Four strictly correlated electrons in an exponential dot

In the continuous plane, four electrons have a density ρ ∝ exp(−2r). Pairs at distance d repel with w = 1/d. V is the least mean repulsion of any plan, a joint distribution of the 4 positions with density ρ.

Bounds on V and on integrals are rounded outwards (lower ones down, upper ones up), and percentages come from the printed numbers. The tangent's constant term is rounded down.

For a closed-form bound, project each position stereographically to a unit vector X in three dimensions, with r = 0.79 on the equator. Then 1/d = cc′/|X − X′| for c² = 1.58/(0.6241 + r²). By its tangent in |X − X′|² near 1.65², 1/|X − X′| is at least 0.6864 + 0.2226 X·X′. The pair sums are squares of Σc and ΣcX less self-terms, and a mean square is at least the squared mean. With ∫ρc ≥ 4.277, ∫ρc² ≤ 5.020 and |∫ρcX| ≥ 0.68, this gives V ≥ ½[0.6864(4.277² − 5.020) + 0.2226(0.68² − 5.020)] ≥ 4.04.

Upper bounds. The mean number N(r) within r is 1, 2, … at r = 0.481, 0.839, 1.35. Cut ρ into 1600 thin annuli of equal weight, deal them into 400 equally likely configurations, optimize each one's angles and rotate it at random. Placing electrons at N(r) = t, 1 + t, 2 + t, … for 0 < t < 1 gives V ≤ 4.17612, the zigzag t, 2 − t, 2 + t, 4 − t gives 4.07535, and annealing the deal gives 4.05473 (3 s).

Lower bounds. Suppose w ≥ g = u(r) + u(r′) + Σ_{l≤L} K_l(r, r′) cos lθ at all radii and mutual angles θ, where each kernel K_l is positive semidefinite. Summed over all pairs and self-pairs, its term is a sum of squared multipole moments, which average at least those of ρ (zero for l > 0). So V ≥ 3∫ρu + ½∬ρρK₀ − ½Σ∫ρK_l(r, r). A semidefinite program finds g in 18 radial splines, and interval arithmetic checks it everywhere, lowering it slightly where needed. Gaps to the best plan are relative to its repulsion:
L | unknowns | V ≥ | gap | time | g at r = r′ = 0.84
0 | 171 | 3.56762 | 12% | 5 s | 0.595
1 | 342 | 4.05190 | 0.070% | 6 s | 0.817 + 0.264 cos θ
2 | 513 | 4.05424 | 0.012% | 8 s | 0.838 + 0.291 cos θ + 0.016 cos 2θ
3 | 684 | 4.05425 | 0.012% | 9 s | 0.837 + 0.290 cos θ + 0.015 cos 2θ
Terms of g under 0.0005 in size are left out.

So 4.05425 ≤ V ≤ 4.05473. What follows is uncertified.

The bound's derivative approximates the Kantorovich potential v = δV/δρ; a trap −v would balance the repulsion. The last three columns are averages over the best plan, for an electron at r and for the count within r:
r | N(r) | ρ | v − v(2.4) | r² × outward force | distance to nearest neighbour | count's variance
0.18 | 0.20 | 1.8 | 2.37 | 0.03 | 0.95 | 0.16
0.34 | 0.60 | 1.3 | 2.18 | 0.16 | 0.92 | 0.24
0.48 | 1.00 | 0.98 | 1.97 | 0.37 | 0.90 | 0.17
0.62 | 1.41 | 0.74 | 1.74 | 0.63 | 0.92 | 0.24
0.76 | 1.80 | 0.56 | 1.51 | 0.92 | 0.98 | 0.25
0.92 | 2.20 | 0.40 | 1.27 | 1.23 | 1.1 | 0.31
1.1 | 2.58 | 0.28 | 1.02 | 1.53 | 1.1 | 0.24
1.3 | 2.93 | 0.19 | 0.787 | 1.81 | 1.3 | 0.16
1.7 | 3.41 | 0.085 | 0.420 | 2.24 | 1.6 | 0.24
2.4 | 3.81 | 0.021 | 0 | 2.65 | 2.2 | 0.15

How closely the rounded series for g follow w at r = r′ = 0.84:
θ | w | L = 1 | L = 2 | L = 3
15° | 4.560 | 1.072 | 1.133 | 1.130
30° | 2.300 | 1.046 | 1.098 | 1.096
45° | 1.555 | 1.004 | 1.044 | 1.042
60° | 1.190 | 0.949 | 0.976 | 0.975
75° | 0.978 | 0.885 | 0.899 | 0.899
90° | 0.842 | 0.817 | 0.822 | 0.822
105° | 0.750 | 0.749 | 0.749 | 0.749
120° | 0.687 | 0.685 | 0.685 | 0.685
150° | 0.616 | 0.588 | 0.594 | 0.593
180° | 0.595 | 0.553 | 0.563 | 0.562

Each program's dual is a relaxed pair distribution. In any plan 4 + 2⟨Σ_{i<j} cos lθ⟩ is a mean square, but these distributions need to keep it nonnegative only for l ≤ L:
l | L = 1 | L = 2 | L = 3 | plan
1 | 0.5 | 0.5 | 0.5 | 0.5
2 | −1.2 | 0.5 | 0.6 | 0.6
3 | 9 | 6 | 7 | 6
4 | 5 | 5 | 4 | 4
5 | 0.5 | 0.4 | 1.5 | 1.4
6 | 7 | 8 | 5 | 4

Some of the plan's configurations, as radii and angles from the outermost, with their repulsion before rounding:
1.4 at 0°, 1.2 at 131°, 0.86 at 244°, 0.12 at 46°: repulsion 4.16
1.8 at 0°, 0.98 at 136°, 0.77 at 246°, 0.22 at 27°: repulsion 4.10
1.8 at 0°, 1.1 at 155°, 0.61 at 261°, 0.31 at 58°: repulsion 4.09
2.3 at 0°, 0.93 at 160°, 0.59 at 268°, 0.38 at 51°: repulsion 4.01
1.7 at 0°, 1.2 at 179°, 0.45 at 276°, 0.44 at 83°: repulsion 4.08